Classical Heisenberg spins on the centred square lattice, with J₁ and J₂′

The infinite centred square lattice consists of the integer points (x, y), of type A where x + y is even and B where it is odd, with metric R² = x² + y². Each site has a classical unit vector S in three dimensions, and H = Σ J Sᵢ·Sⱼ, counting each pair once, with couplings labelled by symmetry class.

class | R² | example | pairs per site
1 | 1 | (0,0) to (1,0), A–B | 2
2′ | 2 | (1,0) to (0,1), B–B | 1

Bound the ground-state energy per site, E₀, for (J₁, J₂′) = (−2, 1), (1, 1), (3, 1) and (−5, 3).

Decimal bounds are rounded outwards (lower ones down, upper ones up). Gaps come from the printed bounds.

The Luttinger–Tisza method relaxes |S| = 1 on every site to ⟨|S|²⟩ = 1 on average. The energy is then a quadratic form in Fourier modes, so E₀ ≥ min λ(k), where λ is the lowest eigenvalue of Λ = ½ Σ J e^(ik·r), summed over the separations r from one sublattice to another. Here k·r = ux + vy, and the sublattices are those of (0,0) and (1,0). The nonzero upper entries are
Λ₁₂ = J₁(cos u + cos v)
Λ₂₂ = 2J₂′ cos u cos v

Symmetric points of the zone, with some exact eigenvalues, are:
k₁ = (0°, 0°)
k₂ = (180°, 0°): −2J₂′, 0
k₃ = (90°, 90°): 0 (×2)

For (−2, 1), in terms of each class's mean C = ⟨Sᵢ·Sⱼ⟩, the energy per site is E = −4C₁ + C₂′ ≥ −5. A squared sum of the spins a, b, c, … of a cluster is never negative, and averaging it over the cluster's symmetry images constrains these means. Brackets give the classes of its pairs. Elaborate squares can do better than simple ones, but are listed only where they match the best bound from λ.
On the right triangle a (0,0), b (1,0), c (0,1) [ab, ac in class 1; bc in 2′], ⟨|2a − b − c|²⟩ = 6 − 8C₁ + 2C₂′, so L₁ = 3 − 4C₁ + C₂′ ≥ 0. So E + 3 = L₁ ≥ 0.
In floating point, λ = −3.1231, −2, 0 at the symmetric points. The least found is −3.1231, at k₁. That is weaker than the bound so far. The eigenvector at (0°, 0°) would need |S|² = (1.24, 0.76) on the sublattices.
Lyons and Kaplan fix ⟨|S|²⟩ on each type of site, so a shift of Λ’s diagonal that sums to zero costs unit spins nothing. Adding 1 on A and −1 on B lifts the least λ to −3, at k₁ and k₂.
Collinear spins at azimuth k·r + φ on the site at r (one φ for each sublattice), with k = (0°, 0°), φ = (0°, 0°), all at polar angle 90° (as whenever none is given), have C = (1, 1) and E = −3. So E₀ = −3. Relative to the size of the upper bound, the gaps were 67% (bonds) and 0 (squares).

For (1, 1), E = 2C₁ + C₂′ ≥ −3.
On the sites of L₁, L₂ = ⟨|a + b + c|²⟩ = 3 + 4C₁ + 2C₂′ ≥ 0. So E + 3/2 = (1/2)L₂ ≥ 0.
Here λ = −1.2361, −2, 0 at the symmetric points. The least found is −2, at k₂. That is weaker than the bound so far. The eigenvector at (180°, 0°) would need |S|² = (0, 2) on the sublattices.
Adding −1/2 on A and 1/2 on B lifts the least λ to −3/2, at k₁ and k₂.
Collinear spins with k = (0°, 0°), φ = (0°, 180°) have C = (−1, 1) and E = −1. Coplanar spins with k = (0°, 180°), φ = (0°, 180°) and polar angles (180°, 60°) have C = (−1/2, −1/2) and E = −3/2. So E₀ = −3/2. The gaps were 100% (bonds) and 0 (squares).

For (3, 1), E = 6C₁ + C₂′ ≥ −7.
On the sites of L₁, ⟨|2a + b + c|²⟩ = 6 + 8C₁ + 2C₂′, so L₃ = 3 + 4C₁ + C₂′ ≥ 0. So E + 5 = L₃ + 2(1 + C₁) ≥ 0.
Here λ = −5.0828, −2, 0 at the symmetric points. The least found is −5.0828, at k₁. That is weaker than the bound so far. The eigenvector at (0°, 0°) would need |S|² = (1.16, 0.84) on the sublattices.
Adding 1 on A and −1 on B lifts the least λ to −5, at k₁.
Collinear spins with k = (0°, 0°), φ = (0°, 180°) have C = (−1, 1) and E = −5. So E₀ = −5. The gaps were 40% (bonds) and 0 (squares).

For (−5, 3), E = −10C₁ + 3C₂′ ≥ −13.
On the sites of L₁, L₄ = ⟨|b + c − a|²⟩ = 3 − 4C₁ + 2C₂′ ≥ 0. So E + 15/2 = 2L₁ + (1/2)L₄ ≥ 0.
Here λ = −7.4403, −6, 0 at the symmetric points. The least found is −7.4403, at k₁. A grid of N steps along each reciprocal period misses at most B(2π/N)²/8, where B sums bounds on Λ's second derivatives in those phases. With B = 11, the grids N = 8, 64, 8192 (refined only where needed, in interval arithmetic) each have the least λ = −7.4403, and so prove E₀ ≥ −8.29, −7.454, −7.4404. The eigenvector at (0°, 0°) would need |S|² = (1.29, 0.71) on the sublattices.
Adding 7/6 on A and −7/6 on B lifts the least λ to −43/6, at k₁ and k₂. With B = 11, the grid N = 8192 has the least λ = −43/6, and so proves E₀ ≥ −7.1667.
Collinear spins with k = (0°, 0°), φ = (0°, 0°) have C = (1, 1) and E = −7. Coplanar spins with k = (180°, 0°), φ = (0°, 0°) and polar angles (0°, 33.6°) have C = (0.83292, 0.38752) and E ≤ −7.1666. So −7.1667 ≤ E₀ ≤ −7.1666. The gaps were 81% (bonds), 4.7% (squares), 3.8% (Luttinger–Tisza) and 0.0014% (Lyons–Kaplan, all from the grid and rounding).